14 s and d bosons between the U(5), O(6) and SU(3) limits: the lowest L = 0 level

In the interacting boson model of a nucleus, 14 bosons occupy one s and five d states. With n_d the number of d bosons, d̃_m = (−1)^m d_(−m) and T_k = [d† × d̃] coupled to rank k,
H = 70 n_d − Q·Q + 5 T₄·T₄, Q = d†s + s†d̃ − 0.4 (√7/2) T₂,
in units of the quadrupole strength. Bound E, the lowest energy with angular momentum L = 0.

After allowing for any numerical error, bounds are rounded outwards (lower ones down, upper ones up), and gaps come from the printed numbers. In the pair matrices, diagonal elements are rounded down, and the others away from zero.

Q = 0.6 Q′ + 0.4 Q″ mixes generators of O(6) and SU(3), so Q·Q = 0.6 Q′·Q′ + 0.4 Q″·Q″ − 0.42 T₂·T₂. In the labels σ of O(6) and τ of O(5), Q′·Q′ = σ(σ + 4) − τ(τ + 3), while Q″·Q″ = C/2 − 3L(L + 1)/8 with the SU(3) Casimir C = λ² + μ² + λμ + 3λ + 3μ, and T₂·T₂ = [4n_d(n_d + 5) − 4τ(τ + 3) + L(L + 1)]/14. Also T₄·T₄ = 18n_d(n_d + 5)/35 − [3τ(τ + 3) + L(L + 1)]/14. So at L = 0, H = f − 0.6 σ(σ + 4) − 0.2 C, with f = (2921/35) n_d + (471/175) n_d² − (207/350) τ(τ + 3), and E is at least the sum of the parts' minima. This L allows τ = 0, 3, 6, 9, 12 with n_d = τ, τ + 2, …, and f is least at n_d = 0, τ = 0. With σ ≤ 14 and C ≤ 28·31 (at λ = 28, μ = 0), E ≥ 0 − 151.2 − 173.6 ≥ −324.80. The first two parts both conserve τ, and together are tridiagonal in n_d, since σ(σ + 4) = 14·18 − P†P with P = d̃·d̃ − s². At τ = 0 the diagonal is (−42, 111.68, 51886/175, 89676/175, 132914/175, 7264/7, 235734/175, 1687.52) and the off-diagonal −0.6·(√1820, √3696, √4860, √4928, √3900, √2160, √476), with no eigenvalue below −46.26. Next, τ = 3 has none below 174.42, τ = 6 none below 445.33 and τ = 9 none below 764.92, nor does the remaining τ. So E ≥ −46.26 − 173.6 ≥ −219.86.

H is also a sum over 91 pairs, once one-body terms are shared among 13 partners. On the pair states (s², d²) of spin 0, (sd, d²) of spin 2 and d² of spin 4, the pair Hamiltonian, rounded so that its lowest eigenvalues can only fall, is [−0.7693, −4.4722; −4.4722, 29.3969], [3.5938, 1.4967; 1.4967, 17.2197] and 11.9397, with lowest eigenvalues ≥ −1.4184, 3.4313 and 11.9397. So E ≥ 91·(−1.4184) ≥ −129.08. Fixing ⟨L·L⟩ = 0 gives −108.81. That optimum is no state, since its unrounded moments give ⟨|d†s − s†d̃|²⟩ ≈ −7.2 and ⟨T₃·T₃⟩ ≈ −1.7.

Squares of one-body operators can't be negative, so they can be subtracted from H first, as can any multiple of L·L, which vanishes in this sector. The best choice, rounded, is O₁†·O₁ + 5.1065 T₃·T₃ + 1.13376 L·L, with O₁ = −0.3309 d†s + 1.7368 s†d̃ + 0.3517 (√7/2) T₂. The pair matrices become [−0.8535, −1.902; −1.902, 54.2235], [−0.8962, 0.5717; 0.5717, 13.3009] and −0.9191, with lowest eigenvalues ≥ −0.9192, −0.9192 and −0.9191. So E ≥ 91·(−0.9192) ≥ −83.65. Unrounded, the bound is −83.64. Reoptimized, it falls to −95.40 without the squares of rank 2 and −83.65 without T₃·T₃, while any other one kind can be left out to these digits.

The lowest L = 0 states of the three symmetry limits, and diagonalization (588 states), give upper bounds. The relaxations' moments are uncertified.
source | bound on E | ⟨n_d⟩ | ⟨n_d²⟩ | ⟨Q·Q⟩ | ⟨T₄·T₄⟩
U(5) vibrator | ≤ −69.99 | 0 | 0 | 70.00 | 0
O(6) γ-soft rotor | ≤ 349.73 | 6.07 | 40.73 | 257.69 | 36.55
SU(3) rotor | ≤ 655.57 | 8.99 | 84.12 | 286.95 | 62.68
diagonalization | ≤ −83.45 | 0.20 | 0.43 | 100.85 | 0.72
with squares (40 ms) | ≥ −83.64 | 0.20 | 0.44 | 101.74 | 0.75
pairs and L·L (20 ms) | ≥ −108.81 | 0.28 | 3.91 | 145.64 | 3.45
So −83.64 ≤ E ≤ −83.45, with the lower bound from the unrounded squares, which aren't printed. Relative to the quadrupole energy 100.85, the gaps are 239% for the separate Casimirs, 135% for the tridiagonal bound, 25% for pairs with ⟨L·L⟩ fixed and 0.19% with squares.

Two lower bounds and the upper bound, for even L up to 8:
L | tridiagonal | with squares | E ≤
0 | −219.86 | −83.64 | −83.45
2 | −153.11 | −75.40 | −28.23
4 | −81.98 | −56.07 | 31.84
6 | −6.62 | −25.65 | 96.58
8 | 72.89 | 15.84 | 165.84
E(2) − E(0) lies between 8.05 and 55.41, and the ratio [E(4) − E(0)]/[E(2) − E(0)] between 0.49 and 14.33.